Bosons with pair hopping on the diamond lattice at filling 1

Each site of the infinite diamond lattice holds any number of bosons, n = b†b. A site has 4 neighbours.
H = −Σ_⟨ij⟩ K_ij + Σ u_i, with K_ij = b_i†b_j + (3/2)b_i†²b_j² + h.c. and u = 15n(n − 1).
Bound e, the lowest energy per site at mean density ⟨n⟩ = 1.

Bounds and percentage ranges are rounded outwards (lower ends down, upper ends up). Gaps and other percentages come from the printed numbers.

Anderson's bound writes H as a sum of overlapping cluster Hamiltonians h, each at least its lowest level. A chemical potential handles the density: replacing u by v = u − n shifts e by −1. Each h conserves N = Σ n, so small N can be diagonalized (levels at or near the minimum are rounded down, to certified floors). For the tail of large N, h is bounded by a sum of one-site floors, since K_ij ≤ κ_i + κ_j with κ = −½n + (3/2)n².
A bond has h = −K₁₂ + ¼(v₁ + v₂). On |1, 1⟩, |2, 0⟩ (symmetrized) it is [−1/2, −2; −2, 4]. For N = 0…2 the lowest levels are 0, −1.25, −1.2604. For whole n the floor is 2.25n² − 3.5n ≥ 3n − 4.25 on each end, so h ≥ 3N − 8.5, which is at least 0.5 from N = 3 on. So e ≥ 1 + 2 × (−1.2604) ≥ −1.521.

For the star of bonds around a site, let h be 0.71u − 7.94n at the centre, plus the mean of 0.29u − 0.59n − 2K over its 4 neighbours. For N = 0…8 the lowest levels are 0, −8.066, −8.518, −8.861, −9.064, −9.0736, −8.111, −6.961, −5.559, and none is below −3.855 from there to N = 13. For whole n the floor is 7.65n² − 17.59n ≥ n − 10.94 on the centre and 0.3375n² − 0.985n ≥ n − 2.9175 on each of 4 tips, so h ≥ N − 22.61, which is at least −8.61 from N = 14 on. The stars add up to H with u replaced by u − 8.53n, so e ≥ 8.53 − 9.0736 ≥ −0.544.

Trial states bound e from above. The best Gutzwiller product of one-site states that was found has n = 1. On-site energy 0 and hopping 0 give e ≤ 0.000. Products of clusters of 2 sites, holding 1/4 of the bonds, give −0.073. Those of 4 sites, holding 3/8 of the bonds, give −0.111. A pair gas starts from n = 1 everywhere, with energy 0. Exciting a bond to (|2, 0⟩ + |0, 2⟩)/√2 costs Δ = 30, with matrix element τ = 2. Let ψ be the square root of a distribution that excites disjoint bonds with weight y² each, y = 0.065. As ψ ≥ 0 and no off-diagonal element of H is positive, other hops can be dropped, and a bond that is excited with probability w adds at most w(Δ − 2τ/y). The monomer–dimer recursion gives w ≥ 0.004104. With 2 bonds per site that adds at most −0.258, so e ≤ −0.258.

In the table, a cluster's bonds first have equal weights within a class, each with its share of its ends. Then each u, n and bond gets its own weight. The chemical potential is optimized for every entry. Sectors up to the listed N are certified one by one, on symmetric states, which hold the lowest level by Perron–Frobenius. A double star is a bond and every bond that touches it. An asterisk means that the tail's floor is reached, so a higher N could do better. Gaps from the reweighted bounds to −0.258 are relative to T = 0.505, the size of the retained hopping energy in the pair gas.
clusters | sites | N ≤ | states in the largest sector | e ≥ (equal) | e ≥ (reweighted) | gap | seconds
bonds | 2 | 24 | 13 | −1.521 | −1.521 | 250% | 0.07
stars | 5 | 14 | 241 | −0.630 | −0.544 | 57% | 0.4
hexagons | 6 | 11 | 392 | −0.720 | −0.720 | 91% | 0.2
double stars | 8 | 22 | 44658 | −0.561 | −0.442* | 36% | 33

For the double stars, leaving the weights of n, of u or of the bonds unoptimized gives −0.482, −0.542 or −0.497. With all weights free, also making equivalent sites agree on every P(n) up to n = 4 gives −0.439. Thus −0.439 ≤ e ≤ −0.258, and the Gutzwiller bound is too high by 51% to 87% of T.

With the hopping scaled by s, using reweighted stars:
s | e ≥ | Gutzwiller e ≤ | its largest |⟨b⟩|
1/4 | −0.019 | 0.000 | 0
1/2 | −0.087 (limited by the tail) | 0.000 | 0
3/4 | −0.236 | 0.000 | 0
5/4 | −1.182 | −0.102 | 0.74
As e is concave in s, the true hopping energy at s = 1 is at least (−1.182 + 0.258)/0.25 = −3.696 and at most (−0.258 + 0.087)/0.5 = −0.342.